Stretching zero-point energy of dibromosilane

Consider the 4 bonds of dibromosilane (SMILES Br[SiH2]Br), leaving out all other motion: 1 and 2 are Si–Br (2.233 Å, a = 1.41 Å⁻¹); 3 and 4 are Si–H (1.482 Å, a = 1.48 Å⁻¹). With Δrᵢ a bond's extension and aᵢ its Morse parameter, let xᵢ = aᵢΔrᵢ ∈ ℝ, pᵢ = −i∂/∂xᵢ and yᵢ = 1 − exp(−xᵢ). Wilson's kinetic matrix and B3LYP/def2-SVP force constants, rounded and without couplings under 0.4%, give symmetric matrices g and f. In cm⁻¹, H = p·gp + y·fy, with

p·gp = 1.62(p₁² + p₂²) + 38(p₃² + p₄²) − 0.87p₁p₂ − 0.79(p₁p₃ + p₁p₄ + p₂p₃ + p₂p₄) − p₃p₄,
y·fy = 29900(y₁² + y₂²) + 33900(y₃² + y₄²) + 3500y₁y₂ + 680(y₁y₃ + y₁y₄ + y₂y₃ + y₂y₄) + 460y₃y₄.

Bound its lowest eigenvalue E. All claims are about this model, not about experiment.

Bounds, including any figure marked "at least", are rounded outwards (lower ones down, upper ones up); within lower bounds, ε and d·η/2 are rounded up, and the bonds' energies down, while the full N is shrunk slightly. The percentages below come from the printed numbers.

Uncoupled, each bond would be a Morse oscillator with energy √(gᵢᵢfᵢᵢ) − gᵢᵢ/4, in all 2·219.681 + 2·1125.489 = 2690.340. Since |2gᵢⱼpᵢpⱼ| ≤ ε(gᵢᵢpᵢ² + gⱼⱼpⱼ²) for ε = |gᵢⱼ|/√(gᵢᵢgⱼⱼ), and likewise for f, paying for the cross terms leaves the shares (0.629, 0.629, 0.884, 0.884) of the gᵢᵢ and (0.919, 0.919, 0.971, 0.971) of the fᵢᵢ. So E ≥ 2·167.07 + 2·1043.14 = 2420.42, and with one quantum in bond 1 the next level is at least 2753.05.

Completing a square with any vector field F(x) gives p·gp ≥ div F − F·g⁻¹F. Take F = N(y − η) for a matrix N with diagonal d, so that div F = Σdᵢ(1 − yᵢ), and put η = f⁻¹d/2. What remains is a quadratic form, and

E ≥ tr N − d·η/2 whenever f − Nᵀg⁻¹N ⪰ 0.

For N = diag(170.3, 170.3, 1105.3, 1105.3) that matrix has the pivots 10400, 9190, 973, 17.2, and E ≥ 2551.2 − 18.25. The choice N = √(gf) makes the matrix vanish. Its trace is half the sum of the harmonic frequencies 384.6, 481.0, 2262.1, 2277.1, which before their rounding is at least 2702.437. It has d = (216.40, 216.40, 1134.82, 1134.82) and η = (0.00306, 0.00306, 0.0166, 0.0166), whose unrounded values give d·η/2 ≤ 19.460. A rounded version that passes the test exactly is N = [216.39, −24.11, −9.88, −9.88; −24.11, 216.39, −9.88, −9.88; 0.19, 0.19, 1134.77, −3.73; 0.19, 0.19, −3.73, 1134.77], which gives 2682.86.

From above, take the product of exp(−bᵢ(1 − mᵢ)xᵢ + bᵢyᵢ), with b = (135.9, 135.9, 29.87, 29.87) and means ⟨y⟩ = m = (0.00312, 0.00312, 0.0166, 0.0166). Its energy is 1335.69 (kinetic) + 1335.41 (variances) + 19.57 (m·fm). Ritz's method multiplies it by polynomials in y. Each distance below is to the best opposite bound, 2682.98953 or 2682.98965, relative to the anharmonic correction 19.460.

method | bound | distance | time
N diagonal | ≥ 2532.95 | 771% | 20 ms
N full (16 entries) | ≥ 2682.977 | 0.065% | 6 ms
degree 0 (1 function) | ≤ 2690.7 | 40% | 30 ms
degree 2 (15 functions) | ≤ 2683.15 | 0.82% | 30 ms
degree 4 (70 functions) | ≤ 2682.9932 | 0.019% | 40 ms
degree 6 (210 functions) | ≤ 2682.98972 | 0.00098% | 50 ms
degree 8 (495 functions) | ≤ 2682.98965 | 0.00062% | 40 ms

Temple's inequality, with the variance 0.007369 at degree 8 and the next level's bound 2753.05, gives E ≥ 2682.98953. That beats the full N. So 2682.98953 ≤ E ≤ 2682.98965 for dibromosilane, and the uncoupled value is too high by at least 7.3.

Forcing some entries of N to zero, and maximizing its trace again, shows what the 3 kinds of pair with the largest |NᵢⱼNⱼᵢ| are worth; the loss is the fall in the lower bound. Couplings are relative to the geometric mean of the diagonal, and the correlation of the y's is the Ritz state's.

pairs | bonds | in g | in f | correlation | loss
(1,2) | Si–Br, Si–Br | −0.269 | 0.059 | −0.167 | 48
(3,4) | Si–H, Si–H | −0.013 | 0.007 | −0.010 | 7.2
(1,3) (1,4) (2,3) (2,4) | Si–Br, Si–H | −0.050 | 0.011 | −0.022 | 47

For other masses, recalculate the full N, and the Ritz value at degree 8 with b and m adapted to the new g. A deuteron on bond 3 makes g₃₃ = 19.69 and 2368.923 ≤ E ≤ 2368.936.

Gaps and ratios use the printed bounds unless stated. Intermediate decimals and uncertified values are each rounded from full precision. The final lower bound is from Temple's inequality. The rounded N that is printed proves less.